Casimir inequalities for a spin-(½, 2, ½, 1) Heisenberg strip with four sites, one triangle and one pentagon per cell

Each cell n ∈ ℤ has spins aₙ, bₙ, cₙ and dₙ of lengths ½, 2, ½ and 1 (ħ = 1), and

H = Σₙ [2 (aₙ·bₙ + bₙ·cₙ + aₙ·cₙ) + bₙ·bₙ₊₁ + cₙ·dₙ + dₙ·aₙ₊₁].

Bound the ground-state energy per cell, e, in exact rationals by adding angular momenta.

Bounds are rounded outwards (lower ones down, upper ones up), but a fraction's decimal after ≈ is rounded to the nearest. The gap and percentages come from the printed bounds.

Averaged over n, let x = ⟨aₙ·bₙ + bₙ·cₙ⟩/2, y = ⟨aₙ·cₙ⟩, z = ⟨bₙ·bₙ₊₁⟩ and u = ⟨cₙ·dₙ + dₙ·aₙ₊₁⟩/2, so that e = 4x + 2y + z + 2u. A block here is two groups of spins, with one coupling inside each and one between them. The pairs in a group of total length A add up to [A(A + 1) − Σs(s + 1)]/2, and groups of lengths A ≥ B have a scalar product in [−B(A + 1), AB]. A block's lowest level, averaged over its images under the lattice's symmetries, is a linear inequality on the means, and a linear program combines these.

Single bonds give x ≥ −3/2, y ≥ −3/4, z ≥ −6 and u ≥ −1, so e ≥ −6 − 3/2 − 6 − 2 = −31/2 = −15.5.

Blocks of three spins:
- With a₁ + c₁ of length 0 or 1, b₁·(a₁ + c₁) + 3 a₁·c₁ is at least 0 − 9/4 = −9/4 or −3 + 3/4 = −9/4, so 2x + 3y ≥ −9/4 (the last optimum had −21/4).
- c₁·(b₁ + d₁) ≥ −½×(3 + 1), so x + u ≥ −2 (was −5/2).
- b₂·(b₁ + b₃) ≥ −2×(4 + 1), so z ≥ −5 (was −6).
Then e = (2/3)x + (2/3)(2x + 3y) + 2(x + u) + z ≥ −1 − 3/2 − 4 − 5 = −23/2 = −11.5. An optimal point is x = −3/2, y = 1/4, z = −5, u = −1/2.

Blocks of four spins:
- b₂·(b₁ + a₂ + b₃) ≥ −2×(9/2 + 1), so x + 2z ≥ −11 (was −23/2).
Then e = (1/6)x + (2/3)(2x + 3y) + (1/2)(x + 2z) + 2(x + u) ≥ −1/4 − 3/2 − 11/2 − 4 = −45/4 = −11.25. An optimal point is x = −3/2, y = 1/4, z = −19/4, u = −1/2.

Blocks of five spins:
- b₂·(b₁ + a₂ + c₂ + b₃) ≥ −2×(5 + 1), so x + z ≥ −6 (was −25/4).
Then e = (2/3)(2x + 3y) + (1/3)(x + z) + (1/3)(x + 2z) + 2(x + u) ≥ −3/2 − 2 − 11/3 − 4 = −67/6 ≈ −11.1667. An optimal point is x = −1, y = −1/12, z = −5, u = −1. Such blocks of six gain nothing in x, y, z and u alone.

Bring in the uncoupled p = ⟨bₙ·dₙ + dₙ·bₙ₊₁⟩/2, which must cancel in the end:
- With b₁ + d₁ of length 1, 2 or 3, 6 c₁·(b₁ + d₁) + b₁·d₁ is at least −6 − 3 = −9, −9 − 1 = −10 or −12 + 2 = −10, so 6x + 6u + p ≥ −10.
- With b₁ + b₂ of length 0, 1, 2, 3 or 4, −2 d₁·(b₁ + b₂) + b₁·b₂ is at least −6, −7, −7, −6 or −4, so z − 4p ≥ −7.
Then e = (2/3)(2x + 3y) + (5/12)(x + z) + (1/4)(x + 2z) + (1/3)(6x + 6u + p) + (1/12)(z − 4p) ≥ −3/2 − 5/2 − 11/4 − 10/3 − 7/12 = −32/3 ≈ −10.6667. An optimal point is x = −1, y = −1/12, z = −5, u = −3/4, p = 1/2.

Bring in the uncoupled q = ⟨bₙ·aₙ₊₁ + cₙ·bₙ₊₁⟩/2 and r = ⟨aₙ·bₙ₊₁ + bₙ·cₙ₊₁⟩/2, which must cancel in the end:
- With a₂ + b₂ + c₂ of length 1, 2 or 3, 2 (b₁ + b₃)·(a₂ + b₂ + c₂) + 5 (a₂·b₂ + a₂·c₂ + b₂·c₂) is at least −10 − 55/4 = −95/4, −20 − 15/4 = −95/4 or −30 + 45/4 = −75/4, so 10x + 5y + 4z + 4q + 4r ≥ −95/4.
- With a₁ + c₁ of length 0 or 1, −b₂·(a₁ + c₁) + 2 a₁·c₁ is at least 0 − 3/2 = −3/2 or −2 + 1/2 = −3/2, so 2y − q − r ≥ −3/2.
Then e = (25/96)(2x + 3y) + (3/32)(10x + 5y + 4z + 4q + 4r) + (13/24)(x + z) + (1/3)(6x + 6u + p) + (3/8)(2y − q − r) + (1/12)(z − 4p) ≥ −75/128 − 285/128 − 13/4 − 10/3 − 9/16 − 7/12 = −253/24 ≈ −10.5417. An optimal point is x = −3/2, y = 1/4, z = −9/2, u = −13/48, p = 5/8, q = 1, r = 1.

All two-group blocks of up to six among nine consecutive spins (ordered a₁, b₁, c₁, d₁, a₂, …), with 20 unknowns, give e ≥ −10.4086 from 15 inequalities, a separate certificate that is not printed. The uncoupled p, q and r were picked with hindsight, by trying subsets of the means in this program's certificate.

From above, take products of blocks in which two groups at full length are coupled to their least total spin. The projection theorem gives the moments, and a bond between blocks has their product. Periods of 1 and 2 cells were searched.
- Single spins, repeated every two cells: point a₁, c₁, b₂, d₂ up and b₁, d₁, a₂, c₂ down. Then x = −1, y = 1/4, z = −4 and u = (−2×1/2 + 2×1/2)/4 = 0, so e ≤ −15/2 = −7.5.
- Pairs, repeated every two cells: couple b₁ with c₁ to total spin 3/2, pointing down, so that ⟨b₁·c₁⟩ = −3/2, ⟨bᶻ₁⟩ = −9/5 and ⟨cᶻ₁⟩ = 3/10; likewise b₂ with c₂, pointing up; point a₁, d₁ up and a₂, d₂ down. Then x = (−2×9/10 − 2×3/2)/4 = −6/5, y = 3/20, z = −81/25 and u = (2×3/10 − 2×1/2)/4 = −1/10, so e ≤ −397/50 = −7.94.
- Up to five spins, repeated every two cells: couple b₁ + d₁ (spin 3) with a₁ + c₁ (spin 1) to total spin 2, pointing up, so that, for example, ⟨a₁·b₁⟩ = −4/3, ⟨a₁·d₁⟩ = −2/3, ⟨bᶻ₁⟩ = 16/9, ⟨dᶻ₁⟩ = 8/9 and ⟨aᶻ₁⟩ = −1/3; likewise b₂ + d₂ with a₂ + c₂, pointing down. Then x = −4/3, y = 1/4, z = −256/81 and u = (−2×2/3 + 2×8/27)/4 = −5/27, so e ≤ −1355/162 ≈ −8.3642.

Numerically, locally translation-invariant density matrices on 8 spins certify e ≥ −10.527 (1 s for the best cluster tried), and a matrix-product state of bond dimension 32 certifies e ≤ −9.504 (1 s). The gap between the rational bounds −10.4086 (from all two-group blocks) and −1355/162 is 2.044, about 22% of |e| ≈ 9.504.

The matrix-product state has x = −1.253, y = 0.184, z = −4.176, u = −0.342, p = 0.154, q = 0.748 and r = 0.806 (uncertified). Its excess over −253/24, which includes its own error, is the sum of each inequality's slack times its multiplier:

inequality | slack | multiplier | product
2x + 3y ≥ −9/4 | 0.296 | 25/96 | 0.077
10x + 5y + 4z + 4q + 4r ≥ −95/4 | 1.652 | 3/32 | 0.155
x + z ≥ −6 | 0.571 | 13/24 | 0.309
6x + 6u + p ≥ −10 | 0.584 | 1/3 | 0.195
2y − q − r ≥ −3/2 | 0.314 | 3/8 | 0.118
z − 4p ≥ −7 | 2.208 | 1/12 | 0.184

These products, from the rounded means, add up to 1.038.

With coupling J on the z and u bonds, e = 4x + 2y + Jz + 2Ju. Leaving out the uncoupled pairs, the inequalities above give:

J | optimal x, y, z, u | e ≥
0 to 8/9 | −3/2, 1/4, −9/2, −1/2 | −11/2 − (11/2)J
8/9 to 8 | −1, −1/12, −5, −1 | −25/6 − 7J